CH⁶⁺ at a bond length of 5, lowest δ state: bounding the mean inverse distance from the nucleus of charge 6 from both sides by a moment bootstrap

An electron moves around two fixed nuclei on the z axis: A, of charge 6, at z = −2.5, and B, of charge 1, at z = 2.5. Its distances are a from A and b from B. E is the lowest level with angular momentum 2 about the z axis. In atomic units, without the constant Coulomb energy between A and B,
  H = −∇²/2 + V, with V = −6/a − 1/b.
Take it as known from a trial state that E ≤ −2.19298. The trial state's other means are not bounds, however. The task is to bound the mean inverse distance from the nucleus of charge 6 in the exact state, without a basis set.

Use the prolate spheroidal coordinates λ = (a + b)/5 and μ = (a − b)/5, and let p = λ² − μ², so that λ ≥ 1, −1 ≤ μ ≤ 1 and V = 2μ/p − 14λ/(5p). The lowest state is unique and has no nodes beyond those that its symmetry forces, so it is χ times a function of λ and μ, where χ = (x + iy)². As ∇²χ = 0, ∇²(χf) = χΔf, where Δf = ∇²f + 2∇χ·∇f/χ. Then
  |∇λ|² = 4(λ² − 1)/(25p), |∇μ|² = 4(1 − μ²)/(25p), ∇λ·∇μ = 0, Δλ = 24λ/(25p), Δμ = −24μ/(25p).
The quantity to bound is the mean of O = 2λ/(5p) − 2μ/(5p). In the trial state, which comes from a large variational calculation, this mean is about 0.669 (computed).

Let ψ be the lowest state, ⟨X⟩ the mean of X with weight |ψ|², and g = ∇ ln(ψ/χ). For any function f, ⟨f(H − E)⟩ = 0, which after integrating by parts reads
  ⟨f|g|²/2 + f(V − E) − Δf/4⟩ = 0.
For any vector field Y, integrating by parts gives
  ⟨Y·g + div Y/2⟩ = 0,
where div includes the weight |χ|², so that div(h∇v) = ∇h·∇v + hΔv. Here Y and ∇f must stay bounded near the charges, have no jumps, and grow at most like a power, so that no boundary term is left. The bootstrap keeps a few of these identities, forgets that they come from a wave function, and allows any probability distribution of the configuration and of g that satisfies them. The bound is the most extreme mean of any allowed distribution. An identity that this distribution already satisfies can't improve it alone. One that it violates may not either, if other distributions tie with it. To prove a bound, add the identities with multipliers, so that f and Y become sums. Completing the square in g gives
  ⟨f(V − E) − Δf/4 + div Y/2 − |Y|²/(2f)⟩ ≤ 0, provided that f ≥ 0.
As f ≥ 0, this stays true with E raised to −2.19298. Call the function in these brackets U. Then if O + U ≥ C everywhere, ⟨O⟩ ≥ C, and if O − U ≤ C everywhere, ⟨O⟩ ≤ C. “Proved” means that this was verified rigorously for all configurations by Bernstein subdivision. Proved bounds are rounded outwards. Limits are for ε → 0⁺, and a vanishing probability can still add to a mean that is large there. The distributions are rounded, so they meet even the kept identities only to within about 3% of their terms.

Each round scans a list of 26 simple identities (27 for the upper bound) for single additions, taking each f with its matching Y. It also looks for groups, by adding all the identities up to some degree and, if they gain, dropping the least useful in turn. It sets aside additions that gain too little, are numerically doubtful, or would bring more than 6 new identities or 14 in all. Of the rest it keeps the one with the largest estimate of ln(old gap/new gap)/(n + 1), even if another has a better bound. Here n is the number of identities added, and the gap is to the trial state's mean of O. Any other additions shown are picked afterwards, and only if their bounds are worse and don't nearly tie. The tests on the distributions also come afterwards, and play no part in the choice.

First the lower bound. Start with (1) and (2):
  (1) f = 1: ⟨|g|²⟩/2 + 2⟨μ/p⟩ − 14⟨λ/p⟩/5 − E = 0.
  (2) Y = ∇λ: ⟨∇λ·g⟩ + 12⟨λ/p⟩/25 = 0.
With f = 0.206 and Y = 0.4∇λ, ⟨O⟩ ≥ 0.38 is proved.

Round 1. Some of the candidate identities:
  (3) f = μ: ⟨μ|g|²⟩/2 + 6⟨μ/p⟩/25 − 14⟨λμ/p⟩/5 + 2⟨μ²/p⟩ − E⟨μ⟩ = 0.
  (4) Y = μ∇λ: ⟨μ∇λ·g⟩ + 12⟨λμ/p⟩/25 = 0.
  (5) Y = μ∇μ: ⟨μ∇μ·g⟩ + 2⟨1/p⟩/25 − 14⟨μ²/p⟩/25 = 0.
  (6) f = λ: ⟨λ|g|²⟩/2 − 6⟨λ/p⟩/25 − 14⟨λ²/p⟩/5 + 2⟨λμ/p⟩ − E⟨λ⟩ = 0.
  (7) Y = λ∇λ: ⟨λ∇λ·g⟩ + 14⟨λ²/p⟩/25 − 2⟨1/p⟩/25 = 0.
  (8) Y = ∇μ: ⟨∇μ·g⟩ − 12⟨μ/p⟩/25 = 0.
  (9) Y = λ∇μ: ⟨λ∇μ·g⟩ − 12⟨λμ/p⟩/25 = 0.
Adding identities to those kept so far would give (computed):
  (3) and (4): no gain (meaning under about 1% of what is left to gain)
  (5): ⟨O⟩ ≥ 0.503
  (6) and (7): ⟨O⟩ ≥ 0.403
  (8): ⟨O⟩ ≥ 0.435
  (5), (6), (7) and (9): ⟨O⟩ ≥ 0.612
Keep (5), (6), (7) and (9). Leaving one of them out would give, for example (computed):
  (5), (6) and (9) alone: ⟨O⟩ ≥ 0.555
  (5), (6) and (7) alone: ⟨O⟩ ≥ 0.512
With f = 0.201 + 0.81λ and Y = (0.7 + 4.1λ)∇λ + (3.4λ − 1.2μ)∇μ, ⟨O⟩ ≥ 0.609 is proved.
The allowed distribution with the smallest ⟨O⟩ is about this one (computed), which no wave function has:
  probability 0.814 at λ = 1.4, μ = −0.75 (1.6 from A), with g = −4.82∇λ − 4.24∇μ
  probability 0.1 at λ = 1, μ = −0.61 (between A and B, 0.98 from A), with g = −4.75∇λ − 4.09∇μ
  probability 0.086 at λ = 1.9, μ = 1 (on the axis, 2.3 from B), with g = −4.88∇λ − 3.02∇μ

Round 2. Some of the candidate identities, tested on this distribution with E = −2.19298:
  (10) Y = μ²∇μ: ⟨μ²∇μ·g⟩ + 4⟨μ/p⟩/25 − 16⟨μ³/p⟩/25 = 0.
    Here the left side is −0.122 − 0.080 + 0.159 ≈ −0.043.
  (8) as above.
    Here the left side is −0.238 + 0.241 ≈ 0.003.
  (11) Y = λμ∇λ: ⟨λμ∇λ·g⟩ + 14⟨λ²μ/p⟩/25 − 2⟨μ/p⟩/25 = 0.
    Here the left side is 0.325 − 0.467 + 0.040 ≈ −0.102.
Adding identities to those kept so far would give (computed):
  (10): ⟨O⟩ ≥ 0.642
  (8): no gain
  (11): ⟨O⟩ ≥ 0.617
Keep (10). With f = 0.452 + 1.202λ and Y = (1.99 + 6.2λ)∇λ + (6λ − 2.6μ − 1.3μ²)∇μ, ⟨O⟩ ≥ 0.641 is proved.
The allowed distribution with the smallest ⟨O⟩ is about this one (computed), which no wave function has:
  probability 0.822 at λ = 1.31, μ = −0.65 (1.7 from A), with g = −4.99∇λ − 4.44∇μ
  probability 0.13 at λ = 1.37, μ = −1 (on the axis, 0.93 from A), with g = −5∇λ − 4.54∇μ
  probability 0.048 at λ = 3, μ = 1 (on the axis, 5.0 from B), with g = −5.07∇λ − 3.47∇μ

Round 3. Some of the candidate identities, tested on this distribution with E = −2.19298:
  (12) f = μ²: ⟨μ²|g|²⟩/2 − 2⟨1/p⟩/25 + 14⟨μ²/p⟩/25 − 14⟨λμ²/p⟩/5 + 2⟨μ³/p⟩ − E⟨μ²⟩ = 0.
    Here the left side is 0.99 − 0.06 + 0.24 − 1.60 − 0.63 + 1.15 ≈ 0.09.
  (13) Y = μ²∇λ: ⟨μ²∇λ·g⟩ + 12⟨λμ²/p⟩/25 = 0.
    Here the left side is −0.296 + 0.275 ≈ −0.021.
  (8) as above.
    Here the left side is −0.261 + 0.267 ≈ 0.006.
  (4) as above.
    Here the left side is 0.301 − 0.349 ≈ −0.048.
Adding identities to those kept so far would give (computed):
  (12) and (13): ⟨O⟩ ≥ 0.6640
  (8): ⟨O⟩ ≥ 0.6423
  (4): ⟨O⟩ ≥ 0.6498
Keep (12) and (13). Leaving one of them out would give, for example (computed):
  (12) alone: ⟨O⟩ ≥ 0.6467
  (13) alone: ⟨O⟩ ≥ 0.6486
With f = 0.1687 + 1.457λ − 1.24μ² and Y = (0.843 + 7.47λ − 6.6μ²)∇λ + (6.7λ − 2.48μ − 6.7μ²)∇μ, ⟨O⟩ ≥ 0.6638 is proved.
The allowed distribution with the smallest ⟨O⟩ is about this one (computed), which no wave function has:
  probability 0.726 at λ = 1.42, μ = −0.66 (1.9 from A), with g = −5.05∇λ − 4.85∇μ
  probability 0.15 at λ = 1.43, μ = −1 (on the axis, 1.1 from A), with g = −4.87∇λ − 5.3∇μ
  probability 0.093 at λ = 1, μ = −0.73 (between A and B, 0.68 from A), with g = −4.97∇λ − 5.12∇μ
  probability 0.031 at λ = 2.2, μ = 0.6 (4.0 from B), with g = −5.09∇λ − 3.7∇μ

Round 4. Some of the candidate identities, tested on this distribution with E = −2.19298:
  (8) as above.
    Here the left side is −0.280 + 0.282 ≈ 0.002.
  (3) as above.
    Here the left side is −1.34 − 0.14 + 2.16 + 0.90 − 1.49 ≈ 0.09.
  (4) as above.
    Here the left side is 0.353 − 0.371 ≈ −0.018.
  (14) f = λμ: ⟨λμ|g|²⟩/2 + 2⟨λμ²/p⟩ − 14⟨λ²μ/p⟩/5 − E⟨λμ⟩ = 0.
    Here the left side is −1.82 + 1.20 + 2.88 − 2.02 ≈ 0.24.
  (11) as above.
    Here the left side is 0.492 − 0.577 + 0.047 ≈ −0.038.
Adding identities to those kept so far would give (computed):
  (3), (4) and (8): ⟨O⟩ ≥ 0.6674
  (4): ⟨O⟩ ≥ 0.6658
  (8): ⟨O⟩ ≥ 0.6641
  (11) and (14): ⟨O⟩ ≥ 0.6659
Keep (3), (4) and (8). Leaving one of them out would give, for example (computed):
  (3) and (8) alone: ⟨O⟩ ≥ 0.6659
  (4) and (8) alone: ⟨O⟩ ≥ 0.6660
With f = 1.64905 + 1.6102λ − 0.823μ − 1.82μ² and Y = (8.0587 + 8.43λ − 4.4μ − 9.6μ²)∇λ + (6.4 + 7.6λ − 7.543μ − 9.656μ²)∇μ, ⟨O⟩ ≥ 0.66731 is proved.

Now the upper bound. Start with (1) and (2).
With f = 0.23 and Y = 4∇λ, ⟨O⟩ ≤ 5.1 is proved.

Round 1. Adding identities to those kept so far would give (computed):
  (8): ⟨O⟩ ≤ 1.1
  (3) and (4): ⟨O⟩ ≤ 4.8
  (4): no gain
  (5): ⟨O⟩ ≤ 0.9
Keep (5). With f = 0.52 and Y = 3.6∇λ − 4μ∇μ, ⟨O⟩ ≤ 0.91 is proved.
The allowed distribution with the largest ⟨O⟩ is about this one (computed), which no wave function has:
  probability 0.79 at λ = 1.26, μ = −0.8 (1.2 from A), with g = −6.92∇λ − 6.15∇μ
  probability 0.21 at λ = 1.2, μ = −0.8 (1.0 from A), with g = −6.92∇λ − 6.15∇μ

Round 2. Some of the candidate identities, tested on this distribution with E = −2.19298:
  (8) as above.
    Here the left side is −0.388 + 0.421 ≈ 0.033.
  (3) as above.
    Here the left side is −2.81 − 0.21 + 3.06 + 1.40 − 1.75 ≈ −0.31.
  (4) as above.
    Here the left side is 0.536 − 0.524 ≈ 0.012.
  (6) as above.
    Here the left side is 4.38 − 0.33 − 4.76 − 2.18 + 2.74 ≈ −0.15.
  (7) as above.
    Here the left side is −0.837 + 0.953 − 0.088 ≈ 0.028.
  (14) as above.
    Here the left side is −3.51 + 1.75 + 3.81 − 2.19 ≈ −0.14.
  (11) as above.
    Here the left side is 0.669 − 0.762 + 0.070 ≈ −0.023.
Adding identities to those kept so far would give (computed):
  (3), (4) and (8): ⟨O⟩ ≤ 0.691
  (6) and (7): no gain
  (4): no gain
  (8): ⟨O⟩ ≤ 0.743
  (11) and (14): no gain
Keep (3), (4) and (8). Leaving one of them out would give, for example (computed):
  (3) and (8) alone: ⟨O⟩ ≤ 0.743
  (4) and (8) alone: ⟨O⟩ ≤ 0.743
With f = 1.886 − 1.56μ and Y = (10.32 − 8μ)∇λ + (9 − 8.16μ)∇μ, ⟨O⟩ ≤ 0.692 is proved.
One more round was tried, but did not end in a better proved bound.

Together, 0.66731 ≤ ⟨O⟩ ≤ 0.692.